A negative trion: a short moment bootstrap, with its complete proof

Particles 1, 2 and 3 move with masses 1, 1 and 10 and charges −1, −1 and 1, and their centre of mass is at rest. The distances of 1 and 2 from 3 are a and b, and from each other u. Throughout, ∇² stands for Σ∇ᵢ²/mᵢ and ∇f·∇g for Σ∇ᵢf·∇ᵢg/mᵢ, summed over the moving particles. E is the ground-state energy. In units with ħ = 1, in which the Coulomb energy of unit charges at unit distance is 1,
  H = −∇²/2 + V, with V = −1/a − 1/b + 1/u.
A large variational calculation gives a computed E, which guides the searches but is not used in the proofs. The task is to bound E from both sides without a basis set, by a proof that can be checked by hand.

Use Hylleraas's coordinates s = a + b, t = a − b and u. Let p = ab, and let c = (a² + b² − u²)/(2ab) be the cosine of the angle at 3. So V = 1/u − s/p, and the configurations are |t| ≤ u ≤ s. The lowest state is unique and has no nodes, so it is a function of s, t and u that is even in t. With Δ = ∇²,
  |∇s|² = 11/5 + c/5, |∇t|² = 11/5 − c/5, |∇u|² = 2, ∇s·∇t = 0, ∇s·∇u = s(1 − c)/u, ∇t·∇u = t(1 + c)/u, Δs = 11s/(5p), Δt = −11t/(5p), Δu = 4/u.

Let ψ be the lowest state, ⟨X⟩ the mean of X with weight |ψ|², and g = ∇ ln ψ. For any function f, ⟨f(H − E)⟩ = 0, which after integrating by parts reads
  ⟨f|g|²/2 + f(V − E) − Δf/4⟩ = 0.
For any vector field Y, integrating by parts gives
  ⟨Y·g + div Y/2⟩ = 0,
where div(h∇v) = ∇h·∇v + hΔv. Here Y and ∇f must stay bounded near the charges, have no jumps, and grow at most like a power, so that no boundary term is left. The bootstrap keeps a few of these identities, forgets that they come from a wave function, and allows any probability distribution of the configuration and of g that satisfies them. The bound is the lowest energy of any allowed distribution. An identity that this distribution already satisfies can't improve it alone. One that it violates may not either, if other distributions tie with it. To prove a bound, add the identities with multipliers, so that f and Y become sums, and κ multiplies the virial theorem, ⟨|g|²/2 − V′/2⟩ = 0, where V′ is the derivative of V with respect to a dilation, which multiplies each term by its degree in length. Completing the square in g gives
  ⟨f(V − E) − κV′/2 − Δf/4 + div Y/2 − |Y|²/(2(f + κ))⟩ ≤ 0, provided that f ≥ 0 and f + κ ≥ 0.
So if the function in these brackets is nowhere negative with E₀ in place of E, then (E − E₀)⟨f⟩ ≥ 0, and E ≥ E₀. “Proved” means that this was verified rigorously for all configurations by Bernstein subdivision. Proved bounds are rounded outwards. Limits are for ε → 0⁺, and a vanishing probability can still add to a mean that is large there. The distributions are rounded, so they meet even the kept identities only to within about 3% of their terms.

Each round scans a list of 11 simple identities for single additions, taking each f with its matching Y. It also looks for groups, by adding all the identities up to some degree and, if they gain, dropping the least useful in turn. It sets aside additions that gain too little, are numerically doubtful, or would make more than 8 identities in all. Of the rest it keeps the one with the largest estimate of ln(old gap/new gap)/(n + 1), even if another has a better bound. Here n is the number of identities added, and the gap is to the computed E. Any other additions shown are picked afterwards, and only if their bounds are worse and don't nearly tie. The tests on the distributions also come afterwards, and play no part in the choice.

Start with (1) and (2):
  (1) f = 1: ⟨|g|²⟩/2 + ⟨1/u⟩ − ⟨s/p⟩ − E = 0.
  (2) Y = ∇s: ⟨∇s·g⟩ + 11⟨s/p⟩/10 = 0.
With f = 1 and Y = 0.91∇s, E ≥ −1 is proved.
The allowed distribution with the lowest energy is about this one (computed), which no wave function has:
  probability 1 at s = 2/ε, t = 1/ε, u = 1/ε (both far away, in line on the same side of 3), with g = −0.91∇s
  probability 0.99ε at s = 5 + ε, t = 5, u = 5 (particle 2 at 3, in line on the same side of 3), with g = −0.91∇s

Round 1. Some of the candidate identities, tested on this distribution with E = −1:
  (3) Y = ∇u: ⟨∇u·g⟩ + 2⟨1/u⟩ = 0.
    Here the left side is 0 + 0 ≈ 0.00.
  (4) f = u: ⟨u|g|²⟩/2 − ⟨1/u⟩ + 1 − ⟨su/p⟩ − E⟨u⟩ = 0.
    Here the left side tends to +∞.
  (5) Y = t∇t: ⟨t∇t·g⟩ + ⟨11 − c⟩/10 − 11⟨t²/p⟩/10 = 0.
    Here the left side is 0 + 1.0 − 12.4 ≈ −11.4.
  (6) Y = u∇s: ⟨u∇s·g⟩ + ⟨s(1 − c)/u⟩/2 + 11⟨su/p⟩/10 = 0.
    Here the left side tends to −∞.
  (7) The virial theorem, from ⟨[H, G]⟩ = 0 for the generator G of dilations: ⟨|g|²⟩/2 + ⟨1/u⟩/2 − ⟨s/p⟩/2 = 0.
    Here the left side is 0.994 + 0 − 0.990 ≈ 0.004.
  (8) f = s: ⟨s|g|²⟩/2 + ⟨s/u⟩ − 11⟨s/p⟩/20 − ⟨s²/p⟩ − E⟨s⟩ = 0.
    Here the left side tends to +∞.
  (9) Y = s∇s: ⟨s∇s·g⟩ + ⟨11 + c⟩/10 + 11⟨s²/p⟩/10 = 0.
    Here the left side tends to −∞.
Adding identities to those kept so far would give (computed):
  (3): no gain (meaning under about 1% of what is left to gain)
  (4), (5) and (6): E ≥ −0.54
  (7): no gain
  (8) and (9): no gain
Keep (4), (5) and (6). Leaving one of them out would give, for example (computed):
  (4) and (5) alone: no gain
  (4) and (6) alone: no gain
With none left out, the optimum is near f = 1 + 0.256u and Y = (0.909 + 0.113u)∇s − 0.13t∇t.
The search goes on, and adds identities in one more round. A short proof is then sought for each round in turn, from the last back, and this is the latest round that gives one. The best bound proved along the way, by Bernstein subdivision, is E ≥ −0.519, with f = 1 + 0.671u and Y = (1 + 0.38u)∇s − 0.23t∇t + 0.032u∇u.

No short proof is found for E₀ = −0.55 or −0.57, so settle for E₀ = −0.6. Try larger and larger scales for the multipliers, rounding them to whole numbers one at a time and optimizing the rest again. The shortest proof found has f = 50 + 15u and Y = (46 + 7u)∇s − 7t∇t. Then
  Δf = 60/u
  div Y = 7(c − 11)/5 + 7s(1 − c)/u + 506s/(5p) + 77su/(5p) + 77t²/(5p)
  |Y|² = 11(46 + 7u)²/5 + c(46 + 7u)²/5 + 539t²/5 − 49t²c/5
  U = f(V − E₀) − Δf/4 + div Y/2 = 35/u + 0.1(373 + 7c) + 3.5s(1 − c)/u + 0.6s/p − 7.3su/p + 7.7t²/p + 9u
No term of f is negative, so it remains to show that 2fU ≥ |Y|². Multiply by D = 5u(s² − t²), which is positive:
  2DU = 350s² + 24su − 350t² + 380s²u − 70st² − 222su² − 58t²u − 14u³ + 90s²u² − 90t²u²
  D|Y|² = 25392s²u − 21160t²u − 4232u³ + 7728s²u² − 6440t²u² − 1288u⁴ + 490s²t²u + 588s²u³ − 588t⁴u − 392t²u³ − 98u⁵
  N = D(2fU − |Y|²) = 17500s² + 1200su − 17500t² − 1142s²u − 3500st² − 10740su² + 13010t²u + 3532u³ + 2472s²u² − 1050st²u − 3330su³ + 1070t²u² + 1078u⁴ − 490s²t²u + 762s²u³ + 588t⁴u − 958t²u³ + 98u⁵
N/(Df²) is lowest near s = 5.9, t = 4, u = 4, so try simple squares, including some that are small there, along with factors that can't be negative in any configuration, and choose among them by linear programming:
  N = 90(20 + 3u)(3 − u)²(s² − t²) + 2(650 + t²u)(s² − t²) + 98u(u² − t²)² + 8u(439 + 130u)(s − u)² + 2(1858 + 625u)(s − u)(su − t²) + 492u(s² − t²)(u² − t²) + 1200su + 216st² + 924t²u + 20u³ + 2s²u² + 200st²u + 38u⁴
In the final forms, every term is a product of squares and of factors that are nonnegative in the allowed ranges, so N ≥ 0 everywhere, and E ≥ −0.6.

For an upper bound, try ψ = P exp(−S), with S = αs and P a polynomial. With the parameters optimized (computed), a constant polynomial gives −0.430.
For one more term in it, nine candidates are tried. The best, and a few of those that do clearly worse, would give:
  u: −0.457
  u²: −0.451
  t²: −0.466
Keep t².
The other eight are tried for the next term, and are listed in the same way:
  s²: −0.466
  t⁴: −0.467
  u: −0.475
Keep u.

Take S = 2s/3 and P = 8 + t² + 2u. By the variational principle E ≤ ⟨WP² + |∇P|²/2⟩/⟨P²⟩, where ⟨X⟩ is now the mean of X with weight exp(−2S). Here
  W = V + ΔS/2 − |∇S|²/2 = 1/u − 2(11 + c)/45 − 4s/(15p)
  P² = 64 + 32u + 16t² + 4u² + 4t²u + t⁴
  |∇P|²/2 = 4 + 4t²(1 + c)/u + 2t²(11 − c)/5
The volume element is proportional to u(s² − t²), with t from 0 to u, u from 0 to s and s from 0 to ∞. Every integral is then a sum of ∫sˡtᵐuⁿ exp(−ks) = (l + m + n + 2)!/((m + 1)(m + n + 2)kˡ⁺ᵐ⁺ⁿ⁺³).
With the exact means, ⟨P²⟩ = 12401/32 and ⟨WP² + |∇P|²/2⟩ ≈ −183.9, which proves E ≤ −0.474.

Together, −0.6 ≤ E ≤ −0.474, a window of 0.126. The continuum starts at −5/11, so the state is bound.